Laser alignment of 2,5-dihydrofuran at 50 GW/cm²

Treat 2,5-dihydrofuran (SMILES C1=CCOC1) as a rigid rotor with polarizabilities 7.25, 9.45 and 5.91 Å³ along its principal axes of inertia a, b and c (B3LYP/def2-SVPD), in a linearly polarized, nonresonant laser. With no angular momentum about the polarization, a state is a function of the polarization's direction n = (x, y, z) in that frame. In GHz, with L = −i n×∇ on the unit sphere, rounded rotational constants, a coupling of 0.3163 per Å³·GW/cm² and an isotropic shift dropped,

H = 8.002 L_x² + 7.908 L_y² + 4.188 L_z² − 21.2x² − 56y².

Ignoring nuclear spin, bound the ground level E, the distance δ to the lowest level that is odd under n → −n, and the alignment ⟨y²⟩. All claims are about this model, not about experiment.

Bounds, including derived ones, are rounded outwards (lower ones down, upper ones up). Percentages come from the printed numbers.

Write X = x², Y = y² and Z = z², so that X + Y + Z = 1. Since ‖(iL_x − w·yz)ψ‖² ≥ 0, L_x² ≥ w(Z − Y) − w²YZ for any real w, and cyclically for the other axes. The choices w = (−1.99, 0.42, 2.17) give

8.002 L_x² ≥ −15.92398(Z − Y) − 31.6887202YZ,
7.908 L_y² ≥ 3.32136(X − Z) − 1.3949712ZX,
4.188 L_z² ≥ 9.08796(Y − X) − 19.7208732XY,

so H ≥ U ≈ −26.967X − 30.988Y − 19.245Z − 31.689YZ − 1.395ZX − 19.721XY. A quadratic on a triangle is lowest at a corner, or at a stationary point of an edge or of the inside. The corners give −26.967, −30.988 and −19.245, and the stationary points −34.127 at (0, 0.685, 0.315) and −34.113 at (0.398, 0.602, 0). Hence E ≥ −34.13, where the potential alone gives −56.

The table shows what each square is worth, with the other w's optimized again. If the w's add to zero, U is the local energy of the exponential of a quadratic form, as in Barta's method. Slack is the distance to the best upper bound below, −31.40734278, relative to the zero-point energy 24.6.

choice | bound | slack
all three free | −34.13 | 11%
sum zero: (−2.07, 0.09, 1.98) | −34.19 | 11%
without 8.002 L_x² | −42.9 | 47%
without 7.908 L_y² | −34.21 | 11%
without 4.188 L_z² | −37.57 | 25%

From above, |y|² has ⟨y²⟩ = 5/7 and energy 12.19·4/3 − 56·5/7 − 21.2/7, so E ≤ −26.77, too high by 19% of the zero-point energy. To converge, keep the spherical harmonics of one parity up to degree J (Ritz's upper bound), and among the rest replace the potential by −56. That lowers H and leaves only degree J + 2 coupled, while higher degrees lie above 4.188(J + 4)(J + 5) − 56.

J (even, odd) | E | odd level | δ | time
0, 1 | [−37, −25] | [−28.8, −25.6] | [−4, 12] | 9 ms
2, 3 | [−31.45, −31.24] | [−27.785, −27.757] | [3.45, 3.70] | 10 ms
4, 5 | [−31.40742, −31.40664] | [−27.780720, −27.780665] | [3.62592, 3.62676] | 10 ms
6, 7 | [−31.40734364, −31.40734278] | [−27.780715613, −27.780715572] | [3.62662, 3.62663] | 20 ms

This passes the three squares at J = 2. Without the laser δ would be 12.096, so it is now 0.30 of that. E is concave in the coefficient 56 of −y², with slope −⟨y²⟩. It is at least −31.0623 at 55.4 and −31.7543 at 56.6, and at most −31.4073 midway. So (−31.0623 + 31.4073)/0.6 ≤ ⟨y²⟩ ≤ (−31.4073 + 31.7543)/0.6, and the b axis of 2,5-dihydrofuran has 0.5750 ≤ ⟨y²⟩ ≤ 0.5784. The last Ritz state has means (0.22, 0.577, 0.204) for (X, Y, Z), uncertified.

Gaps and ratios use the printed bounds unless stated. Intermediate decimals and uncertified values are each rounded from full precision.